How small can Os⁴⁴⁺ be?

Os⁴⁴⁺ (germanium-like osmium) has 32 electrons and a fixed nucleus, with H = Σᵢ(−½∇ᵢ² − 76/rᵢ) + W (continuum, nonrelativistic, atomic units), where W sums 1/rᵢⱼ over 496 pairs. What do bounds on energies prove about ⟨Σrᵢ⟩, ⟨Σrᵢ²⟩ and ⟨Σ1/rᵢ²⟩ in an exact ground state, of energy E?

Bounds are rounded outwards (lower ones down, upper ones up), as are the two percentages that pin ⟨Σ1/rᵢ²⟩. The gap and percentages come from the printed numbers.

The Hartree–Fock determinant [Ar] 3d¹⁰ 4s² 4p² ³P gives E ≤ −14991. So for an observable A and any number t, a lower bound L on H + tA gives, in the ground state, t⟨A⟩ ≥ L − E ≥ L + 14991. Smearing the 32 electrons to Gaussians of width s lowers their repulsion, and their difference from a screening charge (charges q shaped like exp(−r²/a²)) has a positive Coulomb energy. Dropping that square gives Onsager's inequality W ≥ Σᵢu(rᵢ) − D, with u(r) = maxₛ[Σq erf(r/√(a² + s²))/r − 1/(√(2π)s)] and D = ΣΣqq′/√(π(a² + a′²)). That leaves independent electrons, whose lowest levels we add up. At t = 0, (q, a) = (1.6, 0.019), (6.1, 0.054), (17.6, 0.15), (6.6, 0.32) gives D ≤ 2917.26 (the unrounded sum of self-energies near 53.8, 275, 824, 54.3 and cross terms near 192, 210, 37.2, 760, 140, 371). At a few radii, with one term for each Gaussian and the smeared electron's self-energy last, adding the terms as rounded:

r | best s | u(r) | screened charge 76 − ru
0.01 | 0.013 | 74 + 123 + 132 + 23 − 31 = 321 | 72.8
0.02 | 0.016 | 60 + 117 + 131 + 23 − 25 = 306 | 69.9
0.05 | 0.025 | 31.2 + 93.4 + 126.0 + 23.0 − 16.0 = 257.6 | 63.1
0.1 | 0.040 | 16.0 + 58.8 + 112.2 + 22.4 − 10.0 = 199.4 | 56.1
0.2 | 0.069 | 8.0 + 30.5 + 80.4 + 20.2 − 5.8 = 133.3 | 49.3
0.5 | 0.20 | 3.20 + 12.19 + 35.04 + 12.40 − 1.99 = 60.84 | 45.6
1 | 0.45 | 1.60 + 6.09 + 17.55 + 6.53 − 0.89 = 30.88 | 45.1

Lower bounds on the filled levels of −½∇² − 76/r + u are 1s² −2582.68, 2s² −498.68, 2p⁶ −483.60, 3s² −174.28, 3p⁶ −167.26, 3d¹⁰ −154.14, 4s² −85.67, 4p² −82.55, so E ≥ −12294.28 − 2917.26 ≥ −15212. That gap, 221 or 1.5% of the upper bound's size, gets divided by t, so t can't be small, while a large t distorts the atom.

The virial theorem puts the kinetic energy at T ≤ 15212. Hardy's inequality gives ⟨Σ1/rᵢ²⟩ ≤ 8T ≤ 121696. Filling oscillator shells, 2 × 1.5 + 6 × 2.5 + 12 × 3.5 + 12 × 4.5 = 114, gives ⟨Σrᵢ²⟩ ≥ 114²/2T ≥ 0.42. Filling hydrogenic ones gives ⟨Σ1/rᵢ⟩ ≤ 2√((2/2 + 8/8 + 18/18 + 4/32)T) ≤ 437, so ⟨Σrᵢ⟩ ≥ 32²/437 ≥ 2.34. Adding tA to the one-electron potential, and refitting the screening, gives, around the best t:

A | t | L | ⟨A⟩
Σ1/rᵢ² | −0.015 | −15696 | ≤ 47000
Σ1/rᵢ² | −0.03 | −16256 | ≤ 42167
Σ1/rᵢ² | −0.07 | −18376 | ≤ 48358
Σ1/rᵢ² | 0.02 | −14655 | ≥ 16800
Σ1/rᵢ² | 0.05 | −13959 | ≥ 20640
Σ1/rᵢ² | 0.1 | −13047 | ≥ 19440
Σrᵢ | 200 | −14169 | ≥ 4.11
Σrᵢ | 500 | −12796 | ≥ 4.39
Σrᵢ | 1000 | −10719 | ≥ 4.27
Σrᵢ² | 500 | −14630 | ≥ 0.72
Σrᵢ² | 1000 | −14195 | ≥ 0.79
Σrᵢ² | 2000 | −13443 | ≥ 0.77

With the term 1000r², (q, a) = (1.6, 0.019), (5.4, 0.052), (19.4, 0.14), (5.6, 0.21) gives D ≤ 3316.42 and, per electron, the lower bounds 1s² −2562.17, 2s² −473.63, 2p⁶ −459.93, 3s² −122.31, 3p⁶ −118.63, 3d¹⁰ −113.35, 4f⁴ 10.79, so H + tA ≥ −10877.92 − 3316.42 ≥ −14195. Hence ⟨Σrᵢ²⟩ ≥ (−14195 + 14991)/1000 ≥ 0.79. Compared with t = 0, this filling has 4 more in 4f, with 2 fewer in 4s and 2 fewer in 4p.

With the term 500r, (q, a) = (1.5, 0.018), (5.3, 0.05), (17.4, 0.13), (7.8, 0.2) gives D ≤ 3398.80 and, per electron, the lower bounds 1s² −2545.56, 2s² −436.52, 2p⁶ −426.62, 3s² −67.42, 3p⁶ −65.08, 3d¹⁰ −62.32, 4f⁴ 68.81, so H + tA ≥ −9397.16 − 3398.80 ≥ −12796. Hence ⟨Σrᵢ⟩ ≥ (−12796 + 14991)/500 ≥ 4.39.

The term −0.03/r² lowers the effective l of s states to √(¼ − 0.06) − ½ = −0.064. Then (q, a) = (1.6, 0.017), (5.6, 0.051), (17, 0.14), (7.8, 0.31) gives D ≤ 2975.99 and, per electron, the lower bounds 1s² −2980.28, 2s² −539.39, 2p⁶ −493.77, 3s² −183.60, 3p⁶ −169.49, 3d¹⁰ −154.94, 4s² −88.76, 4p² −83.24, so H + tA ≥ −13279.50 − 2975.99 ≥ −16256. Hence ⟨Σ1/rᵢ²⟩ ≤ (−16256 + 14991)/(−0.03) ≤ 42167.

For comparison, per electron in the determinant's (not canonical) orbitals:

subshell | ⟨1/r²⟩ | ⟨r⟩ | ⟨r²⟩
1s | 11414 | 0.0199 | 0.000530
2s | 1277 | 0.0839 | 0.00824
2p | 426 | 0.0709 | 0.00609
3s | 299 | 0.208 | 0.0494
3p | 99.5 | 0.199 | 0.0454
3d | 57.4 | 0.173 | 0.0349
4s | 100 | 0.409 | 0.187
4p | 33.5 | 0.405 | 0.185
sum over all 32 | 29974 | 5.60 | 1.52

So ⟨Σ1/rᵢ²⟩, of which 1s supplies 76%, is pinned between 68% and 141% of the determinant's value. The bound on ⟨Σrᵢ⟩ reaches 78% (from T alone, 42%), and that on ⟨Σrᵢ²⟩, of which 4s supplies 25%, reaches 52% (from T alone, 28%). Neither gets an upper bound, since for t < 0 the energy is unbounded below.